Young-diagram inequalities for the SU(3) ladder with alternating rungs

For each n ∈ ℤ, the sites aₙ, bₙ, cₙ and dₙ have three states (colours), P swaps two sites, and

H = Σₙ [2 [P(aₙ, cₙ) + P(bₙ, dₙ) + P(cₙ, aₙ₊₁) + P(dₙ, bₙ₊₁)] + 4 P(aₙ, bₙ) + P(cₙ, dₙ)].

Bound the ground-state energy per cell, e, in exact rationals.

Bounds and percentage ranges are rounded outwards (lower ends down, upper ends up), but values after ≈ are rounded to the nearest. The gap and percentages come from the printed bounds.

Averaged over n, let x = ⟨P(aₙ, cₙ) + P(bₙ, dₙ) + P(cₙ, aₙ₊₁) + P(dₙ, bₙ₊₁)⟩/4, y = ⟨P(aₙ, bₙ)⟩ and z = ⟨P(cₙ, dₙ)⟩, so that e = 8x + 4y + z. A block here is two groups of sites, with one coupling inside each and one between them. The sum P(A) of all swaps in a group equals Σ(column − row) over the boxes of its Young diagram, which has at most three rows and is written by row lengths. The swaps across are P(A; B) = P(A ∪ B) − P(A) − P(B), and α⊗β → γ gives the diagrams of A, B and A ∪ B. A block's lowest level, averaged over its images under the lattice's symmetries, is a linear inequality on the means, and a linear program combines these.

Single bonds give x ≥ −1, y ≥ −1 and z ≥ −1, so e ≥ −8 − 4 − 1 = −13. Such blocks of three gain nothing in x, y and z alone.

Blocks of four sites:
- P(c₁, b₂, c₂; a₂) is least for [21]⊗[1] → [211], at −2 − 0 = −2, so 2x + y ≥ −2 (the last optimum had −3).
- P(a₁, d₁; b₁, c₁) is least for [11]⊗[2] → [211], at −2 + 1 − 1 = −2, tied with [2]⊗[11] → [211] and [2]⊗[2] → [22], so 2x + y + z ≥ −2 (was −4).
Then e = 3(2x + y) + (2x + y + z) ≥ −6 − 2 = −8. An optimal point is x = −1/2, y = −1, z = 0. Such blocks of five or six gain nothing in x, y and z alone.

Bring in the uncoupled p = ⟨P(aₙ, dₙ) + P(bₙ, cₙ) + P(cₙ, bₙ₊₁) + P(dₙ, aₙ₊₁)⟩/4, q = ⟨P(cₙ, dₙ₊₁) + P(dₙ, cₙ₊₁)⟩/2 and r = ⟨P(cₙ, cₙ₊₁) + P(dₙ, dₙ₊₁)⟩/2, which must cancel in the end:
- 4P(c₁, d₁, c₂, d₂; a₂, b₂) + P(c₁, d₁, c₂, d₂) + 7P(a₂, b₂) is least for [211]⊗[11] → [222], at 4(−3 + 2 + 1) + (−2) + 7×(−1) = −9, tied with [22]⊗[2] → [222], [31]⊗[11] → [321] and [4]⊗[11] → [411], so 16x + 7y + 2z + 16p + 2q + 2r ≥ −9.
- 2P(b₁, c₁; a₁) − P(b₁, c₁) is least for [11]⊗[1] → [111], at 2(−3 + 1) − (−1) = −3, tied with [2]⊗[1] → [21], so 2x + 2y − p ≥ −3.
- 3P(c₁, b₂, c₂; a₂) − P(c₁, b₂, c₂) is least for [21]⊗[1] → [211], at 3(−2 − 0) − 0 = −6, tied with [3]⊗[1] → [31], so 6x + 3y − 2p − r ≥ −6.
- P(a₁, d₁, a₂, c₂; c₁) is least for [22]⊗[1] → [221], at −2 − 0 = −2, tied with [31]⊗[1] → [311], so 2x + z + r ≥ −2.
- −2P(a₂, c₂; d₁) + P(a₂, c₂) is least for [11]⊗[1] → [21], at −2(0 + 1) + (−1) = −3, tied with [2]⊗[1] → [3], so x − 2p − 2q ≥ −3.
Then e = (65/152)(2x + y + z) + (9/76)(16x + 7y + 2z + 16p + 2q + 2r) + (39/76)(2x + 2y − p) + (87/152)(6x + 3y − 2p − r) + (51/152)(2x + z + r) + (9/76)(x − 2p − 2q) ≥ −65/76 − 81/76 − 117/76 − 261/76 − 51/76 − 27/76 = −301/38 ≈ −7.9211. An optimal point is x = −25/38, y = −25/38, z = −1/38, p = 7/19, q = 61/76, r = −25/38.

All two-group blocks of up to six among seven consecutive sites (ordered a₁, b₁, c₁, d₁, a₂, …), with 10 unknowns, give e ≥ −7.9101 from 8 inequalities, a separate certificate that is not printed. The uncoupled p, q and r were picked with hindsight, by trying subsets of the means in this program's certificate.

From above, take products of antisymmetrized blocks. A swap is −1 inside one, and between blocks its mean is the chance of equal colours. Periods of 1, 2 and 3 cells were searched.
- Single sites, repeated every cell: give colour 1 to a₁, d₁ and colour 2 to b₁, c₁. Then x = 0, y = 0 and z = 0, so e ≤ 0.
- Pairs, repeated every cell: antisymmetrize a₁b₁ in colours {1, 2}; give colour 3 to c₁, d₁. Then x = 0, y = −1 and z = 1, so e ≤ −3.
- Up to three sites, repeated every three cells: antisymmetrize a₁b₁c₁ in a singlet, d₁a₂b₂ in a singlet, c₂a₃c₃ in a singlet and d₂b₃d₃ in a singlet. Then x = (−6×1 + 6×1/3)/12 = −1/3, y = (−2×1 + 1/3)/3 = −5/9 and z = 1/3, so e ≤ −41/9 ≈ −4.5556.

Numerically, weighted clusters of 9 sites certify e ≥ −6.877 (0.6 s for the best cluster tried), and a matrix-product state of bond dimension 32 certifies e ≤ −6.262 (5 s). The gap between the rational bounds −7.9101 (from all two-group blocks) and −41/9 is 3.35, about 32% of the best upper bound's depth below the infinite-temperature energy of 13/3. By the numerical bounds, the rational lower bound's own error is 30 to 50% of that gap.

The matrix-product state has x = −0.4886, y = −0.6612, z = 0.2916, p = 0.2483, q = 0.3824 and r = 0.0489 (uncertified). Its excess over −301/38, which includes its own error, is the sum of each inequality's slack times its multiplier:

inequality | slack | multiplier | product
2x + y + z ≥ −2 | 0.6532 | 65/152 | 0.2793
16x + 7y + 2z + 16p + 2q + 2r ≥ −9 | 1.9726 | 9/76 | 0.2336
2x + 2y − p ≥ −3 | 0.4521 | 39/76 | 0.2320
6x + 3y − 2p − r ≥ −6 | 0.5393 | 87/152 | 0.3087
2x + z + r ≥ −2 | 1.3633 | 51/152 | 0.4574
x − 2p − 2q ≥ −3 | 1.2500 | 9/76 | 0.1480

These products, from the rounded means, add up to 1.6590.

With coupling J on the z bonds, e = 8x + 4y + Jz. Leaving out the uncoupled pairs, the inequalities above give:

J | optimal x, y, z | e ≥
0 to 4 | −1/2, −1, 0 | −8
4 to 16 | 0, −1, −1 | −4 − J